Bounds from closed walks for the Hubbard model on the ladder with decorated rungs at n = 1

Spin-½ electrons move on an infinite one-dimensional lattice with sites A, B and C in each cell. Each cell's bonds, with the far end's cell offset in brackets, are of two types:
  α (legs): A–A(1), C–C(1), with t = 1
  β (rungs): A–B, B–C, with t = 1.5
Coordination numbers are 3 for A and C, and 2 for B.

  H = −Σ_bonds t T_ij + Σ_sites U d_i,

with T_ij = Σ_σ (c†_iσ c_jσ + h.c.), n_i = n_i↑ + n_i↓ and d_i = n_i↑ n_i↓. Here U = 3. There is n = 1 electron per site, and e is the ground-state energy per site. What do closed walks prove about e and ⟨d⟩?

Bounds are rounded outwards (lower ones down, upper ones up). Gaps come from the printed bounds, as does the percentage after “at least”, which is rounded down.

The Langer–Mattis bound. The lattice is bipartite, so averaging over particle–hole conjugation makes every ⟨n_iσ⟩ = ½. Then b_iσ = (2n_i,−σ − 1)c_iσ has {b, b†} = 1 and ⟨{c, b†}⟩ = 0, so c and b obey Pauli's principle as two orbitals would. Since d = (c†b + b†c)/4 + n_σ/2, H is quadratic in them apart from U/4 per site, and a level ε of the hopping matrix gives the block [[ε, 0.375], [0.375, 0]] for each spin. Filling the negative levels gives
  e ≥ 0.75 − avg √(ε² + 0.5625),
where avg is the mean over that matrix's spectrum. The Fermi sea in a staggered magnetic field ±Δ has ⟨d_i⟩ = ¼ − m_i², m_i being its staggered shift of ⟨n_i↑⟩. With |U|m² ≥ 2Δm − Δ²/|U|,
  e ≤ 0.75 + Δ²/3 − avg √(ε² + Δ²).

At wave number k the levels solve ε³ + (4 cos k)ε² − (2.5 − 2 cos 2k)ε − 9 cos k = 0. Let w count the walks of j steps to each site, weighted by the product of their t. Then Σw², averaged over the start, is M_2j = avg ε^2j.
  From A (and likewise C), by j:
    1: 1.5 on B; 1 on A(−1), A(1). Σw² = 4.25.
    2: 4.25 on A; 2.25 on C; 1.5 on B(−1), B(1); 1 on A(−2), A(2). Σw² = 29.625.
    3: 9.75 on B; 7.5 on A(−1), A(1); 4.5 on C(−1), C(1); 1.5 on B(−2), B(2); 1 on A(−3), A(3). Σw² = 254.5625.
    4: 29.625 on A; 23.625 on C; 18 on B(−1), B(1); 10.75 on A(−2), A(2); 6.75 on C(−2), C(2); 1.5 on B(−3), B(3); 1 on A(−4), A(4). Σw² ≈ 2412.5.
    5: 79.875 on B; 67.375 on A(−1), A(1); 57.375 on C(−1), C(1); 26.25 on B(−2), B(2); 14 on A(−3), A(3); 9 on C(−3), C(3); 1.5 on B(−4), B(4); 1 on A(−5), A(5). Σw² ≈ 23981.
  From B, by j:
    1: 1.5 on A, C. Σw² = 4.5.
    2: 4.5 on B; 1.5 on A(−1), C(−1), A(1), C(1). Σw² = 29.25.
    3: 9.75 on A, C; 4.5 on B(−1), B(1); 1.5 on A(−2), C(−2), A(2), C(2). Σw² = 239.625.
    4: 29.25 on B; 18 on A(−1), C(−1), A(1), C(1); 4.5 on B(−2), B(2); 1.5 on A(−3), C(−3), A(3), C(3). Σw² = 2201.0625.
    5: 79.875 on A, C; 54 on B(−1), B(1); 26.25 on A(−2), C(−2), A(2), C(2); 4.5 on B(−3), B(3); 1.5 on A(−4), C(−4), A(4), C(4). Σw² ≈ 21398.
    6: 239.625 on B; 187.125 on A(−1), C(−1), A(1), C(1); 78.75 on B(−2), B(2); 34.5 on A(−3), C(−3), A(3), C(3); 4.5 on B(−4), B(4); 1.5 on A(−5), C(−5), A(5), C(5). Σw² ≈ 214700.
Carried on to j = 6, this gives M_2 = (2 × 4.25 + 4.5)/3 = 13/3, M_4 = (2 × 29.625 + 29.25)/3 = 29.5, M_6 = (2 × 254.5625 + 239.625)/3 = 2995/12, M_8 = 56209/24, M_10 ≈ 23120 and M_12 ≈ 234640. Numbers marked ≈ are rounded from exact fractions, which the later steps use.

In x = ε², the square root has negative even derivatives and positive odd ones. So Gauss's quadrature overestimates its mean, and Radau's, with an extra node at x = 0, underestimates it.
  One Gauss node, at M_2: e ≥ 0.75 − √(13/3 + 0.5625) ≥ −1.4627.
  One Radau node, at M_4/M_2 = 177/26 with weight M_2²/M_4 = 338/531, and Δ = 0.8: 0.75 + 16/75 − (193/531) × 0.8 − (338/531)√(177/26 + 0.64) gives e ≤ −1.0645.
More nodes are zeros of the orthogonal polynomials P_(j+1) = εP_j − a_j P_(j−1), with a_j = 13/3, 193/78, 11409/2509, ≈1.8322, ≈2.9813, ≈3.0473. An equation with ≈ has rounded coefficients, and the nodes solve the exact one. Each sum is of weight × square root, and its bound is certified from unrounded values.
  Gauss, to M_6: 386x² − 4383x + 7606 = 0 at 2.13784 and 9.21708; 0.68987 × 1.64327 + 0.31013 × 3.12723 ≈ 2.10349, so e ≥ −1.3535.
  Radau, to M_8, Δ = 0.54: 7606x² − 100301x + 244742 = 0 at 3.23239 and 9.95470; 0.14089 × 0.54000 + 0.62759 × 1.87723 + 0.23152 × 3.20098 ≈ 1.99530, so e ≤ −1.1481.
  Gauss, to M_10: x³ − 16.168x² + 66.029x − 58.745 ≈ 0 at 1.23419, 4.61062 and 10.32354; 0.40350 × 1.34041 + 0.40656 × 2.27445 + 0.18994 × 3.29940 ≈ 2.09224, so e ≥ −1.3423.
  Radau, to M_12, Δ = 0.44: x³ − 19.216x² + 106.21x − 156.8 ≈ 0 at 2.36037, 6.28392 and 10.57131; 0.08810 × 0.44000 + 0.52884 × 1.59811 + 0.22492 × 2.54510 + 0.15814 × 3.28099 ≈ 1.97521, so e ≤ −1.1606.
Walks of 16 steps give −1.3394 ≤ e ≤ −1.1641, and of 24 steps give −1.3384 ≤ e ≤ −1.1662, and of 32 steps give −1.3383 ≤ e ≤ −1.1667, in <0.1 s. By Radau's rule the lower formula is at most −1.3382.

Anderson's bound instead spreads one cell of H − μN over equivalent terms of an operator h on the sites A0 A1 B1 A2 B2 A3, numbered from 1, and takes its lowest level over all particle numbers. Sites are named by position, so B1 is site B of cell 1. The best weights, at μ = 1.5, round to
  h = −0.98(T_12 + T_46)/2 − 1.02 T_24 − 3(T_23 + T_45)/2 − 0.03(d_1 + d_6)/2 + 6.03(d_2 + d_4)/2 + 3(d_3 + d_5)/2 + 0.01(n_1 + n_6)/2 − 3.01(n_2 + n_4)/2 − 1.5(n_3 + n_5)/2.
With 0, 1, 2, … electrons the lowest levels are about 0.00, −3.43, −6.29, −7.90, −9.210, −9.213, −9.217, −9.217, −9.219, −7.91, −6.29, −3.44, 0.00. The proved minimum gives e ≥ [−9.2192 + 1.5 × 3]/3 ≥ −1.5731. A separate certificate, not shown, has less rounded coefficients, and its own minimum over all particle numbers gives −1.5722.
Below, U varies, and the best bounds' gap is relative to |upper bound|.
U | Langer–Mattis | cluster | upper bound | gap
0.75 | −1.7413 | −2.0307 | −1.7232 | 1.1%
1.5 | −1.5890 | −1.8642 | −1.5362 | 3.4%
3 | −1.3383 | −1.5722 | −1.1667 | 15%
6 | −0.9911 | −1.1378 | −0.6787 | 46%
12 | −0.6257 | −0.6784 | −0.3549 | 76%
The cluster is better in no row. At large U the two formulas tend to −(26/3)/|U| and −(13/3)/|U|.

At U = 3, a matrix-product state of bond dimension 100 improves the upper bound to −1.2633, so at least 56% of the gap between the two 32-step bounds lies on the upper side. Thus −1.3383 ≤ e ≤ −1.2633. The lower bound comes from walks of 32 steps, by a separate certificate that is not shown. Since e is concave in U with slope ⟨d⟩, the chord to U = 6 gives ⟨d⟩ ≥ (−0.9911 + 1.2633)/3 ≥ 0.090, and that to U = 0.75 gives ⟨d⟩ ≤ (−1.2633 + 1.7413)/2.25 ≤ 0.213. Uncertified, the lower formula's slope is 0.147, and the best trial state has 0.181.